Squares of differential operators for a quartic dispersion

(a) On the line, with p = −i d/dx, let H = p⁴ + 4px²p + 2x⁴ + 4x². Enclose E₀, the infimum of ⟨H⟩.
(b) As in (a), with H = p⁴ + 4px²p + 4x⁴ + 4x².
(c) As in (a), with H = p⁴ + 4px²p + 6x⁴ + 4x².

Bounds are rounded outwards (lower ones down, upper ones up). Gaps and percentages come from the rounded numbers as printed.

(a) H is real, so take ψ real. Products are reduced by parts: ∫fψψ′ = −½∫f′ψ², ∫fψ′ψ″ = −½∫f′ψ′² and ∫fψψ″ = ∫(½f″ψ² − fψ′²).

The squares
  ‖ψ″ − (7/5)x²ψ + (13/10)ψ‖² = ⟨p⁴ + (14/5)px²p − (13/5)p² + (49/25)x⁴ − (91/25)x² − 111/100⟩
  (1/25)‖x²ψ + (1/2)ψ‖² = ⟨(1/25)x⁴ + (1/25)x² + 1/100⟩
  (6/5)‖xψ′‖² = ⟨(6/5)px²p⟩
  (13/5)‖ψ′ + (22/13)xψ‖² = ⟨(13/5)p² + (484/65)x² − 22/5⟩
  (2/13)‖xψ‖² = ⟨(2/13)x²⟩
add up to ⟨H − 11/2⟩, so E₀ ≥ 11/2 = 5.5.

Mixing xψ′ into the squares does better:
  ‖ψ″ + (7/5)x²ψ + (13/5)xψ′ + (3/2)ψ‖² = ⟨p⁴ + (99/25)px²p − (28/5)p² + (49/25)x⁴ − (168/25)x² + 23/20⟩
  (1/25)‖x²ψ − xψ′‖² = ⟨(1/25)px²p + (1/25)x⁴ + (3/25)x²⟩
  (28/5)‖ψ′ + (11/8)xψ‖² = ⟨(28/5)p² + (847/80)x² − 77/10⟩
  (1/80)‖xψ‖² = ⟨(1/80)x²⟩
These add up to ⟨H − 131/20⟩, so E₀ ≥ 131/20 = 6.55.

The state e^(−3x²/4) has ⟨p⁴⟩ = 27/16, ⟨px²p⟩ = 3/4, ⟨x⁴⟩ = 1/3 and ⟨x²⟩ = 1/3, so E₀ ≤ 27/16 + 3 + 2/3 + 4/3 = 107/16 < 6.688.

So 6.550 ≤ E₀ ≤ 6.688, a gap of 3.0% of the height above the least value of H's Weyl symbol (4.65). Numerically (uncertified) E₀ ≈ 6.6526. On the same scale the lower bounds 5.500 and 6.550 miss it by 25% and 2.2%, and the upper by 0.76%.

(b) The squares
  ‖ψ″ − 2x²ψ + (3/2)ψ‖² = ⟨p⁴ + 4px²p − 3p² + 4x⁴ − 6x² − 7/4⟩
  3‖ψ′ + (16/9)xψ‖² = ⟨3p² + (256/27)x² − 16/3⟩
  (14/27)‖xψ‖² = ⟨(14/27)x²⟩
add up to ⟨H − 85/12⟩, so E₀ ≥ 85/12 > 7.083.

Mixing xψ′ into the squares does better:
  ‖ψ″ + 2x²ψ + (45/16)xψ′ + (25/16)ψ‖² = ⟨p⁴ + (1001/256)px²p − (95/16)p² + 4x⁴ − (85/8)x² + 131/64⟩
  (23/256)‖xψ′ + (11/23)ψ‖² = ⟨(23/256)px²p − 33/1472⟩
  (95/16)‖ψ′ + (149/95)xψ‖² = ⟨(95/16)p² + (22201/1520)x² − 149/16⟩
  (29/1520)‖xψ‖² = ⟨(29/1520)x²⟩
These add up to ⟨H − 1341/184⟩, so E₀ ≥ 1341/184 > 7.288.

The state e^(−3x²/4) has ⟨p⁴⟩ = 27/16, ⟨px²p⟩ = 3/4, ⟨x⁴⟩ = 1/3 and ⟨x²⟩ = 1/3, so E₀ ≤ 27/16 + 3 + 4/3 + 4/3 = 353/48 < 7.355.

So 7.288 ≤ E₀ ≤ 7.355, a gap of 1.3% of the height above the least value of H's Weyl symbol (5.34). Numerically (uncertified) E₀ ≈ 7.3396. On the same scale the lower bounds 7.083 and 7.288 miss it by 4.8% and 0.97%, and the upper by 0.29%.

(c) The squares
  ‖ψ″ − 2x²ψ + (3/2)ψ‖² = ⟨p⁴ + 4px²p − 3p² + 4x⁴ − 6x² − 7/4⟩
  2‖x²ψ − (1/8)ψ‖² = ⟨2x⁴ − (1/2)x² + 1/32⟩
  3‖ψ′ + (11/6)xψ‖² = ⟨3p² + (121/12)x² − 11/2⟩
  (5/12)‖xψ‖² = ⟨(5/12)x²⟩
add up to ⟨H − 231/32⟩, so E₀ ≥ 231/32 > 7.218.

Mixing xψ′ into the squares does better:
  ‖ψ″ + (29/12)x²ψ + (35/12)xψ′ + (5/3)ψ‖² = ⟨p⁴ + (529/144)px²p − (25/4)p² + (841/144)x⁴ − (1885/144)x² + 11/4⟩
  (23/144)‖x²ψ + (29/23)xψ′ − (4/23)ψ‖² = ⟨(841/3312)px²p + (23/144)x⁴ − (95/144)x² + 11/276⟩
  (5/69)‖xψ′ + (1/10)ψ‖² = ⟨(5/69)px²p − 3/460⟩
  (25/4)‖ψ′ + (42/25)xψ‖² = ⟨(25/4)p² + (441/25)x² − 21/2⟩
  (11/100)‖xψ‖² = ⟨(11/100)x²⟩
These add up to ⟨H − 463/60⟩, so E₀ ≥ 463/60 > 7.716.

The state e^(−5x²/6) has ⟨p⁴⟩ = 25/12, ⟨px²p⟩ = 3/4, ⟨x⁴⟩ = 27/100 and ⟨x²⟩ = 3/10, so E₀ ≤ 25/12 + 3 + 81/50 + 6/5 = 2371/300 < 7.904.

So 7.716 ≤ E₀ ≤ 7.904, a gap of 3.2% of the height above the least value of H's Weyl symbol (5.89). Numerically (uncertified) E₀ ≈ 7.8940. On the same scale the lower bounds 7.218 and 7.716 miss it by 11% and 3.0%, and the upper by 0.17%.